Relaxation rate of the Fredrickson–Andersen chain with a softened constraint

In equilibrium the sites of an infinite chain independently hold 0 or 1, with probabilities 1/2 and 1/2. Site i is redrawn at rate 1 if at least one of the sets {i − 1} and {i + 1} holds only 1's, and at rate 1/100 otherwise. Bound the generator's gap Δ.

All bounds are rounded outwards (lower ones down, upper ones up). The percentage width comes from the printed bounds, as does the percentage after “at least”, which is rounded down.

Minus the generator is H = Σhᵢ, where hᵢ = g(1 − average over site i), and the rate g depends on the context, which is written with a dot for that site. Comparison with independent sites gives Δ ≥ 1/100.

On 2 free sites (in parentheses) between fixed ones, the nonzero blocks of H are
0(00,01,10,11)0: [[2,−1,−1,0], [−1,101,0,−100], [−1,0,101,−100], [0,−100,−100,200]]/200, characteristic polynomial x(200x − 101)(200x² − 303x + 4), eigenvalues 0, 0.0133, 101/200, 1.50
0(00,01,10,11)1 (and 1 more with this spectrum): [[101,−100,−1,0], [−100,200,0,−100], [−1,0,101,−100], [0,−100,−100,200]]/200, characteristic polynomial x(x − 1)(200x² − 402x + 103), eigenvalues 0, 0.301, 1, 1.71
1(00,01,10,11)1: [[2,−1,−1,0], [−1,2,0,−1], [−1,0,2,−1], [0,−1,−1,2]]/2, eigenvalues 0, 1 (×2), 2

On 3 free sites, the slowest blocks of H are
0(000,001,010,011,100,101,110,111)0: [[3,−1,−1,0,−1,0,0,0], [−1,102,0,−100,0,−1,0,0], [−1,0,201,−100,0,0,−100,0], [0,−100,−100,300,0,0,0,−100], [−1,0,0,0,102,−1,−100,0], [0,−1,0,0,−1,102,0,−100], [0,0,−100,0,−100,0,300,−100], [0,0,0,−100,0,−100,−100,300]]/200, eigenvalues 0, 0.0171, 0.301, 0.356, 0.715, …
0(000,001,010,011,100,101,110,111)1 (and 1 more with this spectrum): [[102,−100,−1,0,−1,0,0,0], [−100,201,0,−100,0,−1,0,0], [−1,0,201,−100,0,0,−100,0], [0,−100,−100,300,0,0,0,−100], [−1,0,0,0,201,−100,−100,0], [0,−1,0,0,−100,201,0,−100], [0,0,−100,0,−100,0,300,−100], [0,0,0,−100,0,−100,−100,300]]/200, eigenvalues 0, 0.184, 0.592, 1, 1.27, …

A short certificate, checked exactly, is M = 0.08{h₁,h₂} + 0.42{h₂,h₃} + 0.42{h₃,h₄} + 0.08{h₄,h₅} + 0.2{h₁,h₃} + 0.6{h₂,h₄} + 0.2{h₃,h₅} + 0.5{h₁,h₄} + 0.5{h₂,h₅} + {h₁,h₅} + ΣᵢΣ_P aᵢ(P) g(P) Pᵢ ≥ 0, where h = Σg(P) P, with one projector P for each context:
context | g | a₁, a₂, a₃, a₄, a₅ | g − Σa
0·0 | 1/100 | −0.05, 0.01, 0.05, 0, −0.04 | 0.04
0·1 | 1 | 0.04, 0.27, 0.42, 0.2, 0.03 | 0.04
1·0 | 1 | 0.02, 0.21, 0.42, 0.27, 0.04 | 0.04
1·1 | 1 | 0.03, 0.22, 0.45, 0.22, 0.04 | 0.04
The anticommutators have total weight 1 at each distance up to 4, as in H², and farther terms commute and have products ≥ 0. So the translates of M add up to at most H² − 0.04H, and Δ ≥ 0.04.

Upper bounds. A test function Σₓe^(ikx)uₓ gives Δ ≤ f/S, its Dirichlet form over its variance, per site. Below, [w] is 1 where the string w occurs and 0 elsewhere. For u = [000000] at k = 0, f sums probability × rate × |change|² over one direction of each move that contributes: 00000(1→0)00000 1/2048 × 1/200 × 36; 00000(1→0)00001 1/2048 × 1/200 × 25; 00000(1→0)0001 1/1024 × 1/200 × 16; 00000(1→0)001 1/512 × 1/200 × 9; 00000(1→0)01 1/256 × 1/200 × 4; 00000(1→0)1 1/128 × 1/2 × 1; 10000(1→0)00000 1/2048 × 1/200 × 25; 10000(1→0)00001 1/2048 × 1/200 × 16; 10000(1→0)0001 1/1024 × 1/200 × 9; 10000(1→0)001 1/512 × 1/200 × 4; 10000(1→0)01 1/256 × 1/200 × 1; 1000(1→0)00000 1/1024 × 1/200 × 16; 1000(1→0)00001 1/1024 × 1/200 × 9; 1000(1→0)0001 1/512 × 1/200 × 4; 1000(1→0)001 1/256 × 1/200 × 1; 100(1→0)00000 1/512 × 1/200 × 9; 100(1→0)00001 1/512 × 1/200 × 4; 100(1→0)0001 1/256 × 1/200 × 1; 10(1→0)00000 1/256 × 1/200 × 4; 10(1→0)00001 1/256 × 1/200 × 1; 1(1→0)00000 1/128 × 1/2 × 1. S is the Fourier sum of the covariances at all distances. The best few distinct bounds from each length of string, with k the best multiple of π/2 or π/3 for each u:
u | mean | covariance at distance 0, 1, … | k | S | f | Δ ≤
[0] | 1/2 | 1/4 | 0 | 1/4 | 301/1600 | 301/400
[00] | 1/4 | 3/16, 1/16 | 0 | 5/16 | 51/400 | 51/125
[01] | 1/4 | 3/16, −1/16 | π | 5/16 | 501/1600 | 501/500
[000] | 1/8 | 7/64, 3/64, 1/64 | 0 | 15/64 | 209/3200 | 209/750
[101] | 1/8 | 7/64, −1/64, 1/64 | π | 11/64 | 403/3200 | 403/550
[0000] | 1/16 | 15/256, 7/256, 3/256, 1/256 | 0 | 37/256 | 429/12800 | 0.232
[00000] | 1/32 | 31/1024, 15/1024, 7/1024, 3/1024, … | 0 | 83/1024 | 881/51200 | 0.213
[000000] | 1/64 | 63/4096, 31/4096, 15/4096, 7/4096, … | 0 | 177/4096 | 0.00883 | 0.205
Optimizing u on 2, 3, 7, 9 sites (2, 4, 64, 256 parameters, 0.5 s) gives Δ ≤ 0.370, 0.231, 0.140, 0.131 at k = 0.

Lower bounds. Let εₘ be the least nonzero level of m consecutive terms with the worst fixed boundary. Terms more than 1 apart commute, so their products are ≥ 0, and ‖h‖ ≤ 1. Squaring the block and adding its translates, as Knabe did, then gives Δ ≥ (mεₘ − 1)/(m − 1), which no length below makes positive. More flexibly, a semidefinite program makes Σᵢⱼhᵢhⱼ/(m − |i − j|) − γΣhᵢ/m + Y⊗1 − 1⊗Y ≥ 0 on the block, where Y acts on the excited states of m − 1 terms, within each class of strings that they connect. Over all translates Y cancels and only distant products are missing, so H² ≥ γH and Δ ≥ γ.
m | largest matrix | εₘ ≥ | that boundary | unknowns in Y | γ | seconds
2 | 4 | 0.0133 | 0…0 | 4 | fails (≈ −0.32) | 0.01
3 | 8 | 0.0170 | 0…0 | 24 | 0.0192 | 0.02
4 | 16 | 0.0211 | 0…0 | 112 | 0.0330 | 0.04
5 | 32 | 0.0254 | 0…0 | 480 | 0.0433 | 0.2
6 | 64 | 0.0298 | 0…0 | 1984 | 0.0533 | 3
7 | 128 | 0.0343 | 0…0 | 8064 | 0.0631 | 98
8 | 256 | 0.0389 | 0…0 | – | not run | 0.1

What mattered at m = 6. Each version of that inequality is limited by a worst block state (uncertified), whose products at distance 0, 1, … add up to about the best γ, in units of its energy. With Y = 0 it has 9, 18, 23, 23, 18, 9% of its energy on successive terms (averaged over degenerate states), whereas Y forces equal shares.
version | % of its energy in the leading contexts | products by distance | γ
Y = 0 | 0·1: 38, 1·0: 38, 0·0: 17, 1·1: 7 | 0.833, −0.943, 0.071, 0.011, 0.005, 0.002 | none
no products beyond distance 1 | 0·1: 33, 1·0: 33, 0·0: 20, 1·1: 14 | 0.806, −0.870 | none
full | 0·0: 95, 0·1: 2, 1·0: 2, the rest: 1 | 0.0570, −0.0459, 0.0126, 0.0100, 0.0099, 0.0097 | 0.0533

So 0.0631 ≤ Δ ≤ 0.131, a width of 52% of the upper bound. The level ε₈ ≤ 0.0390, with 12, 12, 13, 13, 13, 13, 12, 12% of its energy on successive terms, lies at least 38% below Δ: the ends put it inside the bulk gap.